An interlayer exciton

The carriers' planes are d = 0.2 apart, so v = 1/√(r² + 0.04). In excitonic units the relative motion in the continuum plane has H = −½∇² + V, with V = −v. Enclose E, the second level with angular momentum m = 0.

Bounds are rounded outwards (lower ones down, upper ones up), and coefficients so as to lower each tangent and raise the parabola. Gaps and percentages come from the printed numbers.

Near 0, v ≈ 5 − 62.5r², and far out v ≈ 1/r − 0.02/r³. Since V ≥ −1/r, the Coulomb level with one node, n = 3/2, gives E ≥ −1²/(2·1.5²) = −2/9. V is convex in 1/r, so it lies above its tangent at r = 2.2, −0.0038 − 0.9878/r. Hence E ≥ −0.0038 − 0.9878²/(2·1.5²) ≥ −0.2207. V is concave in r², so it lies below the parabola −0.1665 + 0.0006854r² that touches at r = 9. Its frequency is ω = √0.0013708, so E ≤ −0.1665 + 3ω ≤ −0.0554.

Some values, each from the unrounded v:
r | r·v | V | tangent | parabola
0.1 | 0.447 | −4.47 | −9.88 | −0.166
0.4 | 0.894 | −2.24 | −2.47 | −0.166
1 | 0.981 | −0.981 | −0.992 | −0.166
2 | 0.995 | −0.498 | −0.498 | −0.164
3 | 0.998 | −0.333 | −0.333 | −0.160
4 | 0.999 | −0.250 | −0.251 | −0.156
7 | 1.00 | −0.143 | −0.145 | −0.133
10 | 1.00 | −0.100 | −0.103 | −0.0980
20 | 1.00 | −0.0500 | −0.0532 | 0.108

Temple's E ≥ ⟨H⟩ − variance/(ρ − ⟨H⟩) needs a floor ρ under all but two levels of m = 0. The tangent at r = 6.4, with n = 5/2, gives −0.0002 − 0.9986²/(2·2.5²) ≥ −0.08. That is used as ρ.

Lehmann's and Ritz's bounds from (1 + αr)exp(−αr), with a geometric sequence of α chosen afresh in each row. The moments (uncertified) are Ritz's, and the variance is that of the mixture with the highest Temple bound. Gaps are relative to the binding at the best upper bound.
functions | first α | ratio | ⟨r⟩ | ⟨v⟩ | variance | lower | upper | gap/binding | seconds, given the α
2 | 0.46 | 3 | 4.54 | 0.315 | 0.0038 | −0.215 | −0.173 | 0.24 | 0.03
3 | 0.46 | 3 | 4.52 | 0.322 | 5.5e-4 | −0.1795 | −0.1735 | 0.034 | 0.03
4 | 0.5 | 2 | 4.55 | 0.315 | 2.1e-4 | −0.1761 | −0.1738 | 0.013 | 0.04
6 | 0.5 | 2 | 4.54 | 0.315 | 3.6e-5 | −0.17419 | −0.17387 | 0.0018 | 0.05
9 | 0.4 | 1.5 | 4.42 | 0.321 | 2.6e-6 | −0.174068 | −0.174056 | 6.9e-5 | 0.07
13 | 0.6 | 1.3 | 4.42 | 0.321 | 1.7e-7 | −0.17405992 | −0.17405906 | 4.9e-6 | 0.1
18 | 0.3 | 1.3 | 4.42 | 0.321 | 3.1e-10 | −0.1740591997 | −0.1740591966 | 1.8e-8 | 0.1

So −0.1740591997 ≤ E ≤ −0.1740591966. Half of the variance comes from r < 0.50 with two functions, and from r < 1.2 with 18. Relative to the binding energy, the earlier lower bounds fall short of the best upper one by 28% (Coulomb) and 27% (tangent).

Varying d:
d | tangent | parabola | lower | upper
0.07 | −0.2221 | −0.0554 | −0.19743 | −0.19742
0.14 | −0.2215 | −0.0555 | −0.18315 | −0.18314
0.2 | −0.2207 | −0.0554 | −0.17406 | −0.17405
0.28 | −0.2191 | −0.0554 | −0.16447 | −0.16445
0.56 | −0.2106 | −0.0553 | −0.14200 | −0.14198